Quantum free energy of a quartic oscillator at T = 1/2

With ħ and Boltzmann's constant 1, H = p²/2 + V on the whole line, and V = x⁴ + (1/2)x². Bound F = −T ln Z, where Z = tr e^(−H/T).

Bounds are rounded outwards (lower ones down, upper ones up), and the gaps between them come from the printed numbers, unless stated otherwise.

Take a Gaussian state centred at 0 with variances 1/4 in x and 11/10 in p. By Wick, ⟨x⁴⟩ = 3/16 and ⟨x²⟩ = 1/4, so ⟨H⟩ = 11/20 + 3/16 + 1/8 = 69/80. The variances' product is (n + ½)² = 11/40, and that Bose occupation n gives the entropy S = (n + 1)ln(n + 1) − n ln n ≈ 0.1153. Any state has ⟨H⟩ − TS ≥ F (Gibbs–Bogoliubov), so F ≤ 0.8049.

Oscillator states |n⟩ of frequency 2 have ⟨H⟩ = (3/8)n² + (13/8)n + 13/16, whose lowest values are 0.813, 2.813, 5.563, 9.063, 13.313. By Peierls's inequality their Boltzmann factors sum to at most Z, so all those with n ≤ 39 together give F ≤ 0.8034.

From below, V = (7/6)x² − 1/9 + P with P = (x² − 1/3)² ≥ 0. Dropping P lowers every level, and leaves a harmonic well with floor −1/9 and ω² = 7/3. The floor plus T ln(2 sinh(ω/2T)), about −0.1111 + 0.7396, gives F ≥ 0.6285.

Golden–Thompson, tr e^(A+B) ≤ tr e^A e^B, puts F above its classical value: Z ≤ √(T/2π) ∫e^(−V/T). The first factor is 0.282095, and interval arithmetic puts the integral at most 1.2367, so F ≥ 0.5265. Keeping ω²x²/2 with the kinetic energy, for ω = 7/4, Mehler's kernel gives Z ≤ √(ω/(2π sinh(ω/T))) ∫exp((κx² − V)/T) with κ = ω²/2 − Tω tanh(ω/2T) ≈ 0.7075. The first factor is 0.12976, and with κ unrounded the integral is at most 1.6939, so F ≥ 0.7575.

Jensen's inequality for paths about their centroid (Feynman–Hibbs) smears V with variance 1/(12T) = 1/6 into x⁴ + (3/2)x² + 1/6. The same formula then bounds Z from below, with an integral of at least 0.660817, so F ≤ 0.8399. Binding paths to their centroid with frequency ω = 2 (Feynman–Kleinert) cuts the variance to v = (T/ω²)(u coth u − 1) ≈ 0.13433, where u = ω/2T, and adds T ln(sinh u/u) − ω²v/2 ≈ 0.02895. The potential is then about x⁴ + 1.306x² + 0.1502. Unrounded, it gives an integral of at least 0.71615, so F ≤ 0.7997.

Another split, picked for its gap in a larger basis, is V = (7/2)x² − 9/4 + P with P = (x² − 3/2)². Now keep P, and let Π project on the harmonic well's lowest states. The levels of ΠHΠ bound F from above. Replacing P by the smaller PΠ(ΠPΠ)⁻¹ΠP (Bazley–Fox) bounds it from below, and changes only finitely many harmonic levels, so the rest sum exactly. Gaps are relative to the estimated mean energy above V's minimum, Δ ≈ 0.844.
states | F ≥ | F ≤ | gap/Δ | time
2 | 0.782 | 0.853 | 8.4% | <0.01 s
4 | 0.7927 | 0.7960 | 0.39% | <0.01 s
6 | 0.79333 | 0.79360 | 0.032% | <0.01 s
8 | 0.793345 | 0.793398 | 0.0063% | <0.01 s
12 | 0.7933529 | 0.7933535 | 7.1×10⁻⁵% | <0.01 s
With 8 states the first levels lie in [0.8037, 0.8039], [2.7378, 2.7381], [5.178, 5.181], [7.940, 7.950], [10.95, 11.04]. With the first split, 12 states would leave an unrounded gap of 0.0023% of Δ.

These are the bounds on F over a range of temperatures, with each simple method's parameters chosen anew.
T | harmonic: F ≥ | classical: F ≥ | Mehler: F ≥ | 12 states | Gaussian: F ≤ | Peierls: F ≤ | Hibbs: F ≤ | Kleinert: F ≤
2 | −0.456 | −0.169 | −0.072 | [−0.045, −0.044] | 0.014 | −0.002 | −0.041 | −0.043
1 | 0.421 | 0.477 | 0.629 | [0.657, 0.658] | 0.680 | 0.678 | 0.668 | 0.661
1/2 | 0.628 | 0.526 | 0.757 | [0.793, 0.794] | 0.805 | 0.804 | 0.840 | 0.800
1/4 | 0.652 | 0.411 | 0.752 | [0.803, 0.804] | 0.813 | 0.813 | 1.055 | 0.812
1/8 | 0.652 | 0.281 | 0.735 | [0.803, 0.804] | 0.813 | 0.813 | 2.065 | 0.813